Ground-state bootstrap of two planar rotors with cosine coupling

The angles φⱼ have period 2π, and nⱼ = −i ∂/∂φⱼ has no cut-off. H = n₁² + 2n₂² + V, with
  V = −6 cos 2φ₁ − 4 cos(φ₁ − φ₂) − 6 cos 2φ₂.
Bound the ground energy E₀ on both sides.

Bounds are rounded outwards (lower ones down, upper ones up). Gaps and growth factors come from the printed numbers.

The ground state is invariant under (φ₁, φ₂) → (−φ₁, −φ₂) and (φ₁, φ₂) → (φ₁ + π, φ₂ + π). For an angle θ, write i[H, θ] = 2κm with [θ, m] = i, and V′ = i[m, V]. The stationarity of m sin tθ is the recursion 2κt⟨m cos tθ m⟩ = ⟨V′ sin tθ⟩ − ½κt³⟨cos tθ⟩. For instance, at t = 1:
  θ = 2φ₁: κ = 4, m = 0.5n₁, V′ = 6 sin 2φ₁ + 2 sin(φ₁ − φ₂)
    ⟨m cos θ m⟩ = 0.375 − 0.25⟨cos 2φ₁⟩ + 0.125⟨cos(φ₁ + φ₂)⟩ − 0.375⟨cos 4φ₁⟩ − 0.125⟨cos(3φ₁ − φ₂)⟩
  θ = φ₁ − φ₂: κ = 3, m = (n₁ − 2n₂)/3, V′ = 4 sin 2φ₁ + 4 sin(φ₁ − φ₂) − 8 sin 2φ₂
    ⟨m cos θ m⟩ = (4 + 12⟨cos(φ₁ + φ₂)⟩ − 3⟨cos(φ₁ − φ₂)⟩ − 4⟨cos(3φ₁ − φ₂)⟩ − 4⟨cos(2φ₁ − 2φ₂)⟩ − 8⟨cos(φ₁ − 3φ₂)⟩)/12
  θ = 2φ₂: κ = 8, m = 0.5n₂, V′ = −2 sin(φ₁ − φ₂) + 6 sin 2φ₂
    ⟨m cos θ m⟩ = (3 + ⟨cos(φ₁ + φ₂)⟩ − 4⟨cos 2φ₂⟩ − ⟨cos(φ₁ − 3φ₂)⟩ − 3⟨cos 4φ₂⟩)/16

For a real periodic F, H is the local energy ε = (H exp F)/exp F plus a positive form in the operators ∂ⱼ − ∂ⱼF. Take
  F = 0.7 cos 2φ₁ + 0.3 cos(φ₁ − φ₂) + 0.5 cos 2φ₂
  ∂₁F = −1.4 sin 2φ₁ − 0.3 sin(φ₁ − φ₂)
  ∂₂F = 0.3 sin(φ₁ − φ₂) − sin 2φ₂
  ε = −2.115 − 3.2 cos 2φ₁ − 1.02 cos(φ₁ + φ₂) − 3.1 cos(φ₁ − φ₂) − 2 cos 2φ₂ + 0.98 cos 4φ₁ + 0.42 cos(3φ₁ − φ₂) + 0.135 cos(2φ₁ − 2φ₂) + 0.6 cos(φ₁ − 3φ₂) + cos 4φ₂
A sum of squares proves ε ≥ −9.2, so E₀ ≥ −9.2. With more harmonics,
  F = 0.94 cos 2φ₁ + 0.05 cos(φ₁ + φ₂) + 0.29 cos(φ₁ − φ₂) + 0.59 cos 2φ₂ − 0.05 cos 4φ₁ − 0.03 cos 4φ₂
  ε = −3.3239 − 1.8785 cos 2φ₁ − 1.0796 cos(φ₁ + φ₂) − 3.342 cos(φ₁ − φ₂) − 0.9823 cos 2φ₂ + 0.9672 cos 4φ₁ + 0.152 cos(3φ₁ + φ₂) + 0.5552 cos(3φ₁ − φ₂) + 0.00375 cos(2φ₁ + 2φ₂) + 0.12615 cos(2φ₁ − 2φ₂) + 0.1876 cos(φ₁ + 3φ₂) + 0.6964 cos(φ₁ − 3φ₂) + 0.4324 cos 4φ₂ − 0.376 cos 6φ₁ − 0.01 cos(5φ₁ + φ₂) − 0.058 cos(5φ₁ − φ₂) − 0.012 cos(φ₁ + 5φ₂) − 0.0696 cos(φ₁ − 5φ₂) − 0.2832 cos 6φ₂ + 0.02 cos 8φ₁ + 0.0144 cos 8φ₂
Now ε ≥ −8.27, so E₀ ≥ −8.27.

At level L, an operator O combines products of up to L of V's exponentials, and of up to L − 1 with one nⱼ. Every state has ⟨O†O⟩ ≥ 0, and the ground state is stationary and has ⟨O†[H, O]⟩ ≥ 0 too. The least and greatest ⟨H⟩ that they allow bound E₀, by exactly checked semidefinite duals. The gap is from the lower bound to the best trial energy, relative to the energy gained from V, −E₀ ≈ 7.76.

L | operators | lower, from ⟨O†O⟩ alone | lower | upper | gap | seconds
1 | 9 | −8.43 | −8.33 | none | 0.074 | 0.07
2 | 35 | −7.791 | −7.770 | −0.90 | 0.0014 | 0.4
3 | 85 | −7.7631 | −7.75943 | −1.93 | 1.5×10⁻⁵ | 7

Trial states give E₀ ≤ −7.730 (a product state) and E₀ ≤ −7.75931 (all |nⱼ| ≤ 15). With constraints left out at level 2:

restriction | lower | distance from the best trial energy grows by
no exponential multiplies an nⱼ | −7.87 | ×10
only multiples of one term's angle | −7.792 | ×3.1
⟨O†[H, O]⟩ ≥ 0 only at level 1, stationarity kept | −7.787 | ×2.6
no product of two exponentials | −7.834 | ×7.0
no new operator uses φ₁ − φ₂ | −7.820 | ×5.7

The constraints bound other means too. The last two columns are uncertified.

mean of | certified at level 2, with ⟨H⟩ ≤ the trial energy | an optimum of ⟨O†O⟩ ≥ 0 at level 1 | product state
cos(φ₁ − φ₂) | [0.823, 0.834] | 0.70 | 0.82
cos 2φ₁ | [0.7264, 0.7330] | 0.74 | 0.73
cos 2φ₂ | [0.6176, 0.6251] | 0.66 | 0.63
n₁² | [1.568, 1.614] | 1.24 | 1.61
n₁n₂ | [−0.121, −0.102] | 0.0022 | 0 within 10⁻⁴
n₂² | [1.023, 1.057] | 0.79 | 1.05

Second-order perturbation theory gives −9.42, which is provably too low. The harmonic approximation min V + ½Σω, with min V ≈ −16 and ω ≈ 7.33, 10.69, gives −6.99, which is provably too high.